Rydberg blockade on a 23-site patch of the triangular lattice, at detuning Δ = 0.5

23 atoms sit on a triangular grid of spacing 1 (dots are empty):
 .   1   .   .   .   .   .   2   .
   3   4   .   5   6   .   7   8
 9  10  11  12  13  14  15  16  17
   .  18   .   .   .   .  19   .
 .   .  20   .   .   .  21   .   .
   .   .  22   .   .  23   .   .
A radius of 1.9 blockades 55 pairs. No such pair may be doubly excited. In units of half the Rabi frequency, H = −Σ σˣᵢ − Δk on the allowed configurations, where k counts excited atoms and Δ = 0.5. Bound the lowest energy E₀.

Bounds, including those on Hψ/ψ, ⟨k⟩ and the cliques' levels, are rounded outwards (lower ones down, upper ones up). Widths come from the printed bounds.

Keeping the blockade only inside the cliques {1}, {2}, {3,9,10}, {4,11,12,18}, {5,6,13,14}, {7,8,16,17}, {15,19,21}, {20,22}, {23} enlarges the space, which can only lower the energy. Each clique is then a superatom whose drive grows as √size, with lowest level −(0.5 + √(0.25 + 4×4))/2 > −2.266, −(0.5 + √(0.25 + 4×3))/2 = −2, −(0.5 + √(0.25 + 4×2))/2 > −1.687 and −(0.5 + √(0.25 + 4×1))/2 > −1.281, so E₀ ≥ −3×2.266 − 2×2 − 1.687 − 3×1.281 = −16.328.

Off-diagonal elements are ≤ 0, so E₀ ≥ min Hψ/ψ for any ψ > 0 (Barta). The N(k) configurations with k excitations leave at most F(k) atoms free to be excited. Take ψ = 0.71ᵏ. Then Hψ/ψ (last column) is lowest for an excited set that leaves the most free:
k | N | such a set | its free atoms | F | −k/0.71 − 0.5k − 0.71F ≥
0 | 1 | {} | {1…23} | 23 | −16.33
1 | 23 | {22} | {1…19,21,23} | 21 | −16.82
2 | 198 | {22,23} | {1…19} | 19 | −17.31
3 | 813 | {1,9,22} | {2,5,6,7,8,11…17,19,21,23} | 15 | −16.38
4 | 1721 | {1,9,22,23} | {2,5,6,7,8,11…17,19} | 13 | −16.87
5 | 1875 | {1,9,11,22,23} | {2,6,7,8,13…17,19} | 10 | −16.65
6 | 998 | {1,2,9,17,22,23} | {5,6,11…15} | 7 | −16.43
7 | 263 | {1,2,9,11,17,22,23} | {6,13,14,15} | 4 | −16.2
8 | 31 | {1,2,9,11,13,15,17,22} | {23} | 1 | −15.98
9 | 1 | {1,2,9,11,13,15,17,22,23} | {} | 0 | −17.18
So this ψ gives E₀ ≥ −17.31. From above, ψ = 0.65ᵏ weights the rows by N×0.4225ᵏ ≈ 1, 9.72, 35.3, 61.3, 54.8, 25.2, 5.68, 0.632, 0.0315, 0.000429. The unrounded weights give ⟨k⟩ ≥ 3.347, so E₀ ≤ −(0.5 + 2/0.65)⟨k⟩ ≤ −11.97.

Now let ψ be any function of k. Barta gives E₀ ≥ −16.58 if every ratio r(k) = ψ(k+1)/ψ(k) has F(k)r(k) ≤ 16.58 − 0.5k − k/r(k−1). Rounding each down:
  r(0) = 16.58/23 → 0.72
  r(1) = (16.58 − 0.5 − 1/0.72)/21 → 0.699
  r(2) = (16.58 − 1 − 2/0.699)/19 → 0.669
  r(3) = (16.58 − 1.5 − 3/0.669)/15 → 0.706
  r(4) = (16.58 − 2 − 4/0.706)/13 → 0.685
  r(5) = (16.58 − 2.5 − 5/0.685)/10 → 0.678
  r(6) = (16.58 − 3 − 6/0.678)/7 → 0.675
  r(7) = (16.58 − 3.5 − 7/0.675)/4 → 0.677
  r(8) = (16.58 − 4 − 8/0.677)/1 → 0.763
and finally 16.58 − 4.5 − 9/0.763 ≈ 0.28 ≥ 0. This is a tridiagonal eigenproblem with squared off-diagonals (k+1)F(k) = 23, 42, 57, 60, 65, 60, 49, 32, 9. Rayleigh's upper bound replaces F(k) by its mean (k+1)N(k+1)/N(k), giving 23, 2²×198/23 ≈ 34.4, 3²×813/198 ≈ 37.0, 4²×1721/813 ≈ 33.9, 5²×1875/1721 ≈ 27.2, 6²×998/1875 ≈ 19.2, 7²×263/998 ≈ 12.9, 8²×31/263 ≈ 7.54, 9²×1/31 ≈ 2.61.

Or each excited atom brings its own factor:
atoms | neighbours | factor | true occupation ≈
22, 23 | 22: {20} | 0.98 | 0.47
1, 2 | 1: {3,4,10} | 0.94 | 0.47
20, 21 | 20: {11,18,22} | 0.63 | 0.11
9, 17 | 9: {3,4,10,18} | 0.94 | 0.39
13 | 13: {5,6,12,14} | 0.59 | 0.20
3, 8 | 3: {1,4,9,10,11} | 0.52 | 0.05
5, 6 | 5: {6,11,12,13,14} | 0.59 | 0.08
10, 16 | 10: {1,3,4,9,11,18} | 0.38 | 0.02
12, 14 | 12: {4,5,6,11,13,18} | 0.57 | 0.10
18, 19 | 18: {4,9,10,11,12,20} | 0.52 | 0.07
4, 7 | 4: {1,3,9,10,11,12,18} | 0.27 | 0.02
11, 15 | 11: {3,4,5,10,12,18,20} | 0.83 | 0.20
Of the 5924 configurations, none is worse than the first of these three:
  {10,12,14,16,20,21} excited, none free: −3 − 2/0.38 − 2/0.57 − 2/0.63 ≥ −14.947
  {1,9,12,14,16,20,21} excited, none free: −3.5 − 2/0.94 − 2/0.57 − 1/0.38 − 2/0.63 ≥ −14.943
  {1,2,9,12,14,17,20,21} excited, none free: −4 − 4/0.94 − 2/0.57 − 2/0.63 ≥ −14.939
So E₀ ≥ −14.947, against −17.31 with one factor.

Barta's and Rayleigh's bounds, each optimized separately, with parameters counted after symmetry and widths relative to the 8.273 that driving provably gains below −4.5:
  ψ(k), from the two tridiagonal eigenvalues (9 parameters): [−16.5749, −12.0279], 55%
  a factor per excited atom (12 parameters, 0.2 s): [−14.9182, −12.6880], 27%
  × a function of k (20 parameters, 0.2 s): [−14.4512, −12.7013], 21%
  × a factor per free atom (30 parameters, 0.4 s): [−13.0563, −12.7677], 3.5%
  × pair factors at distance 2 in the blockade graph (53 parameters, 1 s): [−12.9038, −12.7702], 1.6%
  eigenvector (all 5924 configurations): [−12.7731, −12.7730]

Elsewhere ψ(k) gives [−5.14, −4.52] at Δ = −4, [−14.31, −10.49] at Δ = 0, [−25.03, −19.80] at Δ = 2 and [−180.46, −180.13] at Δ = 20. For large Δ the ends approach −9Δ − 9/Δ and −9Δ − 2.61/Δ.